Thermal correlation of the spin-½ XY ferromagnet in a field on the NbO net with two types of bond at T = 10

The infinite NbO net has sites A, B and C in each cell (x,y,z). With a bare letter meaning cell 0, the bonds of type 1 are the translates of A–B, A–B(−1,−1,0), A–C and A–C(−1,0,−1); those of type 2 are the translates of B–C(0,1,0) and B–C(0,0,−1). Each site has Pauli matrices X, Y, Z, and H is the sum of −XᵢXⱼ − YᵢYⱼ over bonds of type 1, −(1/2) XᵢXⱼ − (1/2) YᵢYⱼ over bonds of type 2 and −2 Zᵢ over sites. Bound ⟨X₁X₂⟩, where spin 1 is on A and spin 2 is on B, in any equilibrium state at temperature T = 10 that has all of H's symmetries.

Bounds are rounded outwards (lower ones down, upper ones up), unless marked "about". Gaps come from the printed numbers.

In equilibrium no local operator a can lower the free energy, which gives the energy–entropy balance ⟨a†[H,a]⟩/T ≥ ⟨a†a⟩ ln(⟨a†a⟩/⟨aa†⟩). The right side is convex, and so at least its tangent (1 + t)⟨a†a⟩ − c⟨aa†⟩ whenever c ≥ eᵗ.

Number the nearby sites 3 = B(−1,−1,0), 4 = C, 5 = C(−1,0,−1), 6 = A(1,1,0), 7 = C(0,1,0), 8 = C(0,0,−1). Then [H, X₁] = 2iZ₁Y₂ + 2iZ₁Y₃ + 2iZ₁Y₄ + 2iZ₁Y₅ − 4iY₁ and [H, Z₁] = 2iY₁X₂ − 2iX₁Y₂ + 2iY₁X₃ − 2iX₁Y₃ + 2iY₁X₄ − 2iX₁Y₄ + 2iY₁X₅ − 2iX₁Y₅, and so on. Symmetry, with complex conjugation, reduces the averages needed below to m₁ = ⟨X₁X₂⟩, m₂ = ⟨Z₁Z₂⟩, m₃ = ⟨X₂X₇⟩, m₄ = ⟨X₁X₆⟩, m₅ = ⟨X₁X₇⟩, m₆ = ⟨X₂X₃⟩ and m₇ = ⟨X₂X₄⟩. Each inequality is scaled to whole numbers.

For a lower bound:
a = Z₁ has ⟨a†a⟩ = 1, ⟨aa†⟩ = 1 and ⟨a†[H,a]⟩ = 16m₁, and with t = 0, c = 1 gives m₁ ≥ 0.
So m₁ ≥ 0.

For an upper bound:
a = X₁X₂ + Y₁Y₂ + Z₁Z₂ has ⟨a†a⟩ = 3 − 4m₁ − 2m₂, ⟨aa†⟩ = 3 − 4m₁ − 2m₂ and ⟨a†[H,a]⟩ = 32m₁ + 8m₃ − 8m₄ − 8m₅ − 8m₆ − 16m₇, and with t = 0, c = 1 gives 4m₁ + m₃ − m₄ − m₅ − m₆ − 2m₇ ≥ 0.
a = X₂ + X₁Z₂ + iY₁ + iZ₁Y₂ has ⟨a†a⟩ = 4 − 4m₂, ⟨aa†⟩ = 4 + 4m₂ and ⟨a†[H,a]⟩ = 16m₁ + 8m₃, and with t = 1/4, c = 9/7 gives 5 + 56m₁ + 355m₂ + 28m₃ ≥ 0.
a = Z₂ + iX₁Y₂ − iY₁X₂ − Z₁ has ⟨a†a⟩ = 4 + 8m₁ − 4m₂, ⟨aa†⟩ = 4 − 8m₁ − 4m₂ and ⟨a†[H,a]⟩ = 16 + 64m₁ − 16m₂ + 8m₃ + 8m₄ + 8m₅ + 8m₆ + 16m₇, and with t = 1, c = 11/4 gives 23 − 158m₁ − 23m₂ + 4m₃ + 4m₄ + 4m₅ + 4m₆ + 8m₇ ≥ 0.
Added with weights 59, 1, 15, these make 350 − 2078m₁ + 10m₂ + 147m₃ + m₄ + m₅ + m₆ + 2m₇ ≥ 0. As no m exceeds 1 in size, m₁ ≤ 256/1039, about 0.246.

Imposing this for every a on k connected sites, at 12 equally spaced t up to ±0.6875, with stationarity and positive density matrices on k + 1 sites, is a semidefinite program. Gaps are relative to the last interval's midpoint, 0.101.
k | shapes of k sites | unknown averages | m₁ ≥ | m₁ ≤ | gap | time
1 | 2 | 6 | −0.001 | 1.000 | 991% | 0.2 s
2 | 2 | 32 | 0.059 | 0.155 | 95% | 0.4 s
3 | 5 | 200 | 0.074 | 0.127 | 52% | 9 s

At k = 3, the range is [−0.648, 0.648] without the balance inequalities, [0.073, 0.247] with only the negative t, [0.063, 0.128] with only the positive t, and [0.073, 0.129] with four t up to ±0.5625. Leaving out stationarity changes neither end by as much as 0.001. At other temperatures, with the t spaced to suit, it is [0.023, 0.027] at T = 40, [0.043, 0.056] at T = 20, [0.101, 0.296] at T = 5 and [0.101, 0.528] at T = 5/2.